Exactly solvable pieces for the spin-3/2 Heisenberg model on the pendant-spin octahedral lattice, J = (1, 1)

Spins 3/2 sit on the infinite octahedral lattice with one extra site hanging from every site. Its 3D cell has six sites (A1 to A3, B1 to B3), and A2(−1,0,0) is A2 shifted by (−1,0,0) cells. Each cell's 15 bonds form two symmetry classes:
class 1, J₁ = 1: A1–A2, A1–A2(−1,0,0), A1–A2(0,0,1), A1–A2(−1,0,1), A1–A3, A1–A3(−1,0,0), A1–A3(0,1,0), A1–A3(−1,1,0), A2–A3, A2–A3(0,1,0), A2–A3(0,0,−1), A2–A3(0,1,−1) (making a connected net)
class 2, J₂ = 1: A1–B1, A2–B2, A3–B3 (to the pendant sites, making dimers)
H = Σ J Sᵢ·Sⱼ counts each bond once, with ħ = 1. Bound the ground-state energy per site, e.

Decimal bounds are rounded outwards (lower ones down, upper ones up). Gaps and percentages come from the printed numbers.

Let cₖ be the mean of ⟨S·S⟩ over class k. The classes have 2 and 1/2 bonds per site, so e = 2c₁ + (1/2)c₂. An operator inequality on a small piece, averaged over its symmetry copies, constrains c₁ and c₂ in any state. Minimizing e under such constraints gives a lower bound. A piece's sites are numbered as listed, and a sum of spins shares its letter with its quantum number.

Single bonds allow −15/4 ≤ c₁, c₂ ≤ 9/4, so e ≥ −75/8, with the optimum c = (−15/4, −15/4).

Stars.
(a) On the four-arm star {A1, A2, A3, B1, A2(−1,0,0)}, K = S₂+S₃+S₄+S₅ and T = S₁+K give S₁·K = (1/2)T(T+1) − (1/2)K(K+1) − 15/8, with minimum −21/2 at (K, T) = (6, 9/2) (next −9 at (5, 7/2), then −15/2 at (4, 5/2)). Its bonds 1–2, 1–3, 1–5 (class 1) and 1–4 (class 2) give 3c₁ + c₂ ≥ −21/2, which the last optimum's −15 violates.
(b) On the nine-arm star {A1, A2, A3, B1, A2(−1,0,0), A2(0,0,1), A3(−1,0,0), A3(0,1,0), A2(−1,0,1), A3(−1,1,0)}, K = S₂+…+S₁₀ and T = S₁+K give S₁·K = (1/2)T(T+1) − (1/2)K(K+1) − 15/8, with minimum −87/4 at (K, T) = (27/2, 12) (next −81/4 at (25/2, 11), then −75/4 at (23/2, 10)). Its bonds 1–2, 1–3, 1–5, 1–6, 1–7, 1–8, 1–9, 1–10 (class 1) and 1–4 (class 2) give 8c₁ + c₂ ≥ −87/4, which the last optimum's −135/4 violates.
By (a) and (b), e = (2/5)(3c₁ + c₂) + (1/10)(8c₁ + c₂) ≥ −21/5 − 87/40 = −51/8, now at c = (−9/4, −15/4).

Simplices.
(c) On the triangle {A1, A2, A3}, T = S₁+S₂+S₃ gives S₁·S₂ + S₁·S₃ + S₂·S₃ = (1/2)T(T+1) − 45/8, with minimum −21/4 at T = 1/2 (next −15/4 at 3/2, then −5/4 at 5/2). Its three bonds of class 1 give 3c₁ ≥ −21/4, which the last optimum's −27/4 violates.
By c₂ ≥ −15/4 and (c), e = (1/2)c₂ + (2/3)(3c₁) ≥ −15/8 − 7/2 = −43/8, now at c = (−7/4, −15/4).

Complete multipartite pieces.
(d) On the square pyramid {A1, A2, A2(0,0,1), A3, A3(0,1,0)}, K = S₂+S₃, L = S₄+S₅ and T = S₁+K+L give S₁·K + S₁·L + K·L = (1/2)T(T+1) − (1/2)L(L+1) − (1/2)K(K+1) − 15/8, with minimum −27/2 at (K, L, T) = (3, 3, 1/2) (next −12 at (3, 3, 3/2)). Its eight bonds of class 1 give 8c₁ ≥ −27/2, which the last optimum's −14 violates.
By c₂ ≥ −15/4 and (d), e = (1/2)c₂ + (1/4)(8c₁) ≥ −15/8 − 27/8 = −21/4, now at c = (−27/16, −15/4).

Pieces with weighted inner bonds.
(e) On the tailed triangle {A1, B1, A2, A3}, K = S₃+S₄, L = S₂+K and T = S₁+L give 4S₁·L + 3S₃·S₄ = 2T(T+1) − 2L(L+1) + (3/2)K(K+1) − 75/4, with minimum −117/4 at (K, L, T) = (1, 5/2, 1) and (2, 7/2, 2) (next −105/4 at (0, 3/2, 0) and (3, 9/2, 3)). Its bonds 1–3, 1–4, 3–4 (class 1) and 1–2 (class 2), counted with their weights, give 11c₁ + 4c₂ ≥ −117/4, which the last optimum's −537/16 violates.
(f) On the 9-site piece {A1, A2, A2(0,0,1), A3, A3(0,1,0), A2(−1,0,0), A2(−1,0,1), A3(−1,0,0), A3(−1,1,0)}, K = S₂+S₃, L = S₄+S₅, M = K+L, N = S₆+S₇, P = S₈+S₉, Q = N+P, R = M+Q and T = S₁+R give 8S₁·R + 3N·P + 3K·L = 4T(T+1) − 4R(R+1) + (3/2)Q(Q+1) − (3/2)P(P+1) − (3/2)N(N+1) + (3/2)M(M+1) − (3/2)L(L+1) − (3/2)K(K+1) − 15, with minimum −120 at (K, L, M, N, P, Q, R, T) = (3, 3, 3, 3, 3, 3, 6, 9/2), (3, 3, 3, 3, 3, 4, 7, 11/2) and (3, 3, 4, 3, 3, 4, 8, 13/2) (next −117), up to swapping like groups of sites. Its 16 bonds of class 1, counted with their weights, give 88c₁ ≥ −120, which the last optimum's −297/2 violates.
By (e) and (f), e = (1/8)(11c₁ + 4c₂) + (5/704)(88c₁) ≥ −117/32 − 75/88 = −1587/352, now at c = (−15/11, −57/16).

Trial states give upper bounds.
Point the spins in a plane, with A1 at 0°, A2 at 120°, A3 at 240°, B1 at 180°, B2 at 300°, B3 at 60° in every cell. Then c₁ = (9/4)cos 120° and c₂ = (9/4)cos 180°, so e ≤ −27/8 = −3.375.
Put A3, B1 and B2 down and A1, A2 and B3 up in every cell. Then 8 of 12 and 3 of 3 bonds are antiparallel, so c = (−3/4, −9/4) and e ≤ −21/8 = −2.625.
On each antiparallel bond, with i up and j down, now apply exp(−2iθ SˣᵢSʸⱼ), and write s = sin θ, u = cos θ. These gates commute, and a partner of spin S shortens a site's mean spin by u^(2S). Summing 2S over a site's partners gives m = 15 (A1, A2), 27 (A3) and 3 (B1, B2, B3). With g = uᵐ⁻¹, a gated bond's ⟨S·S⟩ is multiplied by gᵢgⱼ + s(gᵢ + gⱼ), and any other's by u^(2S) for each partner that its ends don't share:
  c₁ = (3/4)u¹⁸ − (3/2)u⁴⁰ − (3/2)su¹⁴ − (3/2)su²⁶
  c₂ = −(3/2)u¹⁶ − (3/4)u²⁸ − (9/4)su² − (3/2)su¹⁴ − (3/4)su²⁶
At s = 0.07, c ≈ (−0.8420, −2.4498) and e ≤ −2.9089.

Each row keeps the pieces above it, except in the last column. Gaps run from the exact fractions above to the −27/8 of the coplanar state, relative to its magnitude.
pieces added | inequalities kept for these pieces (the strongest for each left side) | e ≥ | gap | e ≥ from these and single bonds
single bonds | 4 | −9.3750 | 178% | −9.3750
stars | 5 | −6.3750 | 89% | −6.3750
simplices | 1 | −5.3750 | 59% | −5.3750
complete multipartite pieces | 1 | −5.2500 | 56% | −5.2500
pieces with weighted inner bonds | 18 | −4.5086 | 34% | −4.5086
Of the inequalities kept in all rows together, 19 aren't printed above, as no bound in the table needs them.

So −4.5086 ≤ e ≤ −3.3750. The coplanar state, with c = (−9/8, −9/4), leaves slack 63/8 in (e) and 21 in (f). Multiplied by 1/8 and 5/704, that is 87% and 13% of the gap of 399/352. With e ≤ −27/8, the inequalities above force −1.364 ≤ c₁ ≤ −0.750; c₂ ≤ −1.295.

Varying J₂ alone needs no new inequality. The bound is then a broken line:
J₂ | optimal c | e ≥
0 to 16/11 | (−15/11, −57/16) | −30/11 − (57/32)J₂
16/11 to 2 | (−57/44, −15/4) | −57/22 − (15/8)J₂